A sum of squares for the Majorana–Hubbard model on the complete bipartite graph of 2 + 4 sites

The γᵢ are Hermitian, with γᵢγⱼ + γⱼγᵢ = 2δᵢⱼ, and act on 8 states, of both fermion parities. A string is a Hermitian product such as iγ₁γ₂, and squares to 1. Enclose the lowest eigenvalue E₀ of
  (a) H = iγ₁γ₃ + iγ₁γ₄ + iγ₁γ₅ + iγ₁γ₆ + iγ₂γ₃ + iγ₂γ₄ + iγ₂γ₅ + iγ₂γ₆ − γ₁γ₂γ₃γ₄ − γ₁γ₂γ₃γ₅ − γ₁γ₂γ₃γ₆ − γ₁γ₂γ₄γ₅ − γ₁γ₂γ₄γ₆ − γ₁γ₂γ₅γ₆
  (b) H = iγ₁γ₃ + iγ₁γ₄ + iγ₁γ₅ + iγ₁γ₆ + iγ₂γ₃ + iγ₂γ₄ + iγ₂γ₅ + iγ₂γ₆ − 2γ₁γ₂γ₃γ₄ − 2γ₁γ₂γ₃γ₅ − 2γ₁γ₂γ₃γ₆ − 2γ₁γ₂γ₄γ₅ − 2γ₁γ₂γ₄γ₆ − 2γ₁γ₂γ₅γ₆

Bounds are rounded outwards (lower ones down, upper ones up). Percentages come from the rounded numbers as printed.

(a) Giving each term its own lowest eigenvalue, E₀ ≥ −14. The aim is to write the energy as a constant plus squares A†A, whose means cannot be negative. H is unchanged by the site permutation (1 2)(3 6)(4 5). Average the ground state over the group that this generates, and write ≃ between operators that then have equal means. Then H ≃ 2iγ₁γ₃ + 2iγ₁γ₄ + 2iγ₁γ₅ + 2iγ₁γ₆ − 2γ₁γ₂γ₃γ₄ − 2γ₁γ₂γ₃γ₅ − γ₁γ₂γ₃γ₆ − γ₁γ₂γ₄γ₅. Take
  A₁ = 2 + 8iγ₁γ₃ + 8iγ₁γ₆ + 9γ₁γ₂γ₃γ₅ + 7γ₁γ₂ + 5γ₃γ₅ + 5γ₄γ₅ − 4γ₅γ₆ − 7iγ₂γ₃γ₄γ₆
    A₁†A₁ = 377 + 32iγ₁γ₃ + 32iγ₁γ₆ − 34γ₁γ₂γ₃γ₅ + 144iγ₂γ₅ + 112iγ₂γ₃ + 144iγ₁γ₅ − 112γ₁γ₂γ₄γ₆ + 112iγ₂γ₆ − 202γ₁γ₂γ₃γ₄ − 72γ₁γ₂γ₃γ₆ − 70γ₁γ₂γ₄γ₅ + 56γ₁γ₂γ₅γ₆ ≃ 377 + 144iγ₁γ₃ + 144iγ₁γ₆ − 146γ₁γ₂γ₃γ₅ + 144iγ₁γ₄ + 144iγ₁γ₅ − 146γ₁γ₂γ₃γ₄ − 72γ₁γ₂γ₃γ₆ − 70γ₁γ₂γ₄γ₅
Let W = A₁†A₁, and compare it with the energy term by term:
operator | coefficient in W | in 72H
iγ₁γ₃ | 144 | 144
iγ₁γ₄ | 144 | 144
iγ₁γ₅ | 144 | 144
iγ₁γ₆ | 144 | 144
γ₁γ₂γ₃γ₄ | −146 | −144
γ₁γ₂γ₃γ₅ | −146 | −144
γ₁γ₂γ₃γ₆ | −72 | −72
γ₁γ₂γ₄γ₅ | −70 | −72
1 | 377 | 0
So 72H ≃ W − 377 + 2γ₁γ₂γ₃γ₄ + 2γ₁γ₂γ₃γ₅ − 2γ₁γ₂γ₄γ₅. As ⟨W⟩ ≥ 0 and no string's mean exceeds 1 in size, E₀ ≥ (−377 − 2 − 2 − 2)/72 = −383/72 ≥ −5.3195.

For an upper bound, start from the uniform mixture with iγ₁γ₃ = iγ₂γ₄ = −1. With c = cos θ and s = sin θ, U = exp(iθG/2) has U†PU = cP + i·sPG if P anticommutes with G. Apply U in turn for
  G = iγ₄γ₆, c₁ = 21/29, s₁ = 20/29
  G = iγ₄γ₅, c₂ = 21/29, s₂ = 20/29
  G = iγ₃γ₄, c₃ = 15/17, s₃ = 8/17
  G = γ₂γ₃γ₅γ₆, c₄ = 12/13, s₄ = 5/13
Only products of the fixed strings have nonzero means in the starting state, so ⟨iγ₁γ₃⟩ = −c₃c₄ = −180/221, ⟨iγ₁γ₄⟩ = −s₃ = −8/17, ⟨iγ₁γ₅⟩ = −s₁c₃s₄ = −1500/6409, ⟨iγ₁γ₆⟩ = c₁s₂c₃s₄ = 31500/185861, ⟨iγ₂γ₃⟩ = c₁c₂s₃ = 3528/14297, ⟨iγ₂γ₄⟩ = −c₁c₂c₃c₄ = −79380/185861, ⟨iγ₂γ₅⟩ = −c₁s₂ = −420/841, ⟨iγ₂γ₆⟩ = −s₁ = −20/29, ⟨γ₁γ₂γ₃γ₄⟩ = c₁c₂ = 441/841, ⟨γ₁γ₂γ₃γ₅⟩ = c₁s₂c₃c₄ = 75600/185861, ⟨γ₁γ₂γ₃γ₆⟩ = s₁c₃c₄ = 3600/6409, ⟨γ₁γ₂γ₄γ₅⟩ = c₁s₂s₃ = 3360/14297, ⟨γ₁γ₂γ₄γ₆⟩ = s₁s₃ = 160/493, ⟨γ₁γ₂γ₅γ₆⟩ = c₃s₄ = 75/221. This gives ⟨H⟩ = −180/221 − 8/17 − 1500/6409 + 31500/185861 + 3528/14297 − 79380/185861 − 420/841 − 20/29 − 441/841 − 75600/185861 − 3600/6409 − 3360/14297 − 160/493 − 75/221 ≤ −5.1107.

Hence −5.3195 ≤ E₀ ≤ −5.1107, a gap of 4.1% of the trial energy's depth below the spectrum's mean (at 0). Numerically (uncertified) E₀ ≈ −5.1775, so the lower bound has 68% of the slack.

(b) Term by term, E₀ ≥ −20. Average as before. Then H ≃ 2iγ₁γ₃ + 2iγ₁γ₄ + 2iγ₁γ₅ + 2iγ₁γ₆ − 4γ₁γ₂γ₃γ₄ − 4γ₁γ₂γ₃γ₅ − 2γ₁γ₂γ₃γ₆ − 2γ₁γ₂γ₄γ₅. Take
  A₁ = 8iγ₁γ₃ + 9iγ₁γ₆ − 2γ₁γ₂γ₃γ₄ + 11γ₁γ₂γ₃γ₅ + 10γ₁γ₂ + 4γ₃γ₅ + 8γ₄γ₅ + 2γ₃γ₆ + 2γ₄γ₆ − 4γ₅γ₆ − 8iγ₂γ₃γ₄γ₆ + iγ₁γ₄γ₅γ₆
    A₁†A₁ = 539 + 176iγ₂γ₅ + 128iγ₂γ₃ + 132iγ₁γ₅ + 16iγ₁γ₆ − 160γ₁γ₂γ₄γ₆ + 180iγ₂γ₆ − 36iγ₁γ₃ − 44iγ₁γ₄ − 320γ₁γ₂γ₃γ₄ − 144γ₁γ₂γ₄γ₅ − 128γ₁γ₂γ₃γ₅ − 136γ₁γ₂γ₃γ₆ + 36γ₁γ₂γ₅γ₆ ≃ 539 + 132iγ₁γ₄ + 144iγ₁γ₆ + 132iγ₁γ₅ − 288γ₁γ₂γ₃γ₅ + 144iγ₁γ₃ − 284γ₁γ₂γ₃γ₄ − 144γ₁γ₂γ₄γ₅ − 136γ₁γ₂γ₃γ₆
Let W = A₁†A₁:
operator | in W | in 72H
iγ₁γ₃ | 144 | 144
iγ₁γ₄ | 132 | 144
iγ₁γ₅ | 132 | 144
iγ₁γ₆ | 144 | 144
γ₁γ₂γ₃γ₄ | −284 | −288
γ₁γ₂γ₃γ₅ | −288 | −288
γ₁γ₂γ₃γ₆ | −136 | −144
γ₁γ₂γ₄γ₅ | −144 | −144
1 | 539 | 0
So 72H ≃ W − 539 + 12iγ₁γ₄ + 12iγ₁γ₅ − 4γ₁γ₂γ₃γ₄ − 8γ₁γ₂γ₃γ₆. Thus E₀ ≥ (−539 − 12 − 12 − 4 − 8)/72 = −575/72 ≥ −7.9862.

For an upper bound, start from the uniform mixture with γ₁γ₂γ₄γ₅ = γ₁γ₂γ₃γ₆ = 1. Apply U in turn for
  G = iγ₄γ₆, c₁ = 21/29, s₁ = −20/29
  G = γ₂γ₃γ₄γ₅, c₂ = 21/29, s₂ = −20/29
  G = γ₁γ₃γ₅γ₆, c₃ = 15/17, s₃ = −8/17
  G = γ₁γ₄γ₅γ₆, c₄ = 24/25, s₄ = 7/25
Then ⟨iγ₁γ₃⟩ = c₁s₂c₄ − c₂c₃s₄ = −47061/71485, ⟨iγ₁γ₄⟩ = c₂s₃ = −168/493, ⟨iγ₁γ₅⟩ = −s₁s₂ = −400/841, ⟨iγ₁γ₆⟩ = 0, ⟨iγ₂γ₃⟩ = s₁s₃ = 160/493, ⟨iγ₂γ₄⟩ = s₁c₃s₄ = −84/493, ⟨iγ₂γ₅⟩ = c₁s₃c₄ = −4032/12325, ⟨iγ₂γ₆⟩ = s₂c₃c₄ − c₁c₂s₄ = −261279/357425, ⟨γ₁γ₂γ₃γ₄⟩ = −s₁c₂ = 420/841, ⟨γ₁γ₂γ₃γ₅⟩ = s₂s₃ = 160/493, ⟨γ₁γ₂γ₃γ₆⟩ = c₁c₃ = 315/493, ⟨γ₁γ₂γ₄γ₅⟩ = c₁c₂c₄ + s₂c₃s₄ = 119028/357425, ⟨γ₁γ₂γ₄γ₆⟩ = −c₁s₃s₄ = 1176/12325, ⟨γ₁γ₂γ₅γ₆⟩ = −s₁c₃c₄ = 288/493. This gives ⟨H⟩ = −47061/71485 − 168/493 − 400/841 + 160/493 − 84/493 − 4032/12325 − 261279/357425 − 2·(420/841) − 2·(160/493) − 2·(315/493) − 2·(119028/357425) − 2·(1176/12325) − 2·(288/493) ≤ −7.3297.

Hence −7.9862 ≤ E₀ ≤ −7.3297, a gap of 9.0% of the trial energy's depth below the spectrum's mean (at 0). Numerically E₀ ≈ −7.6507, so the lower bound has 51% of the slack.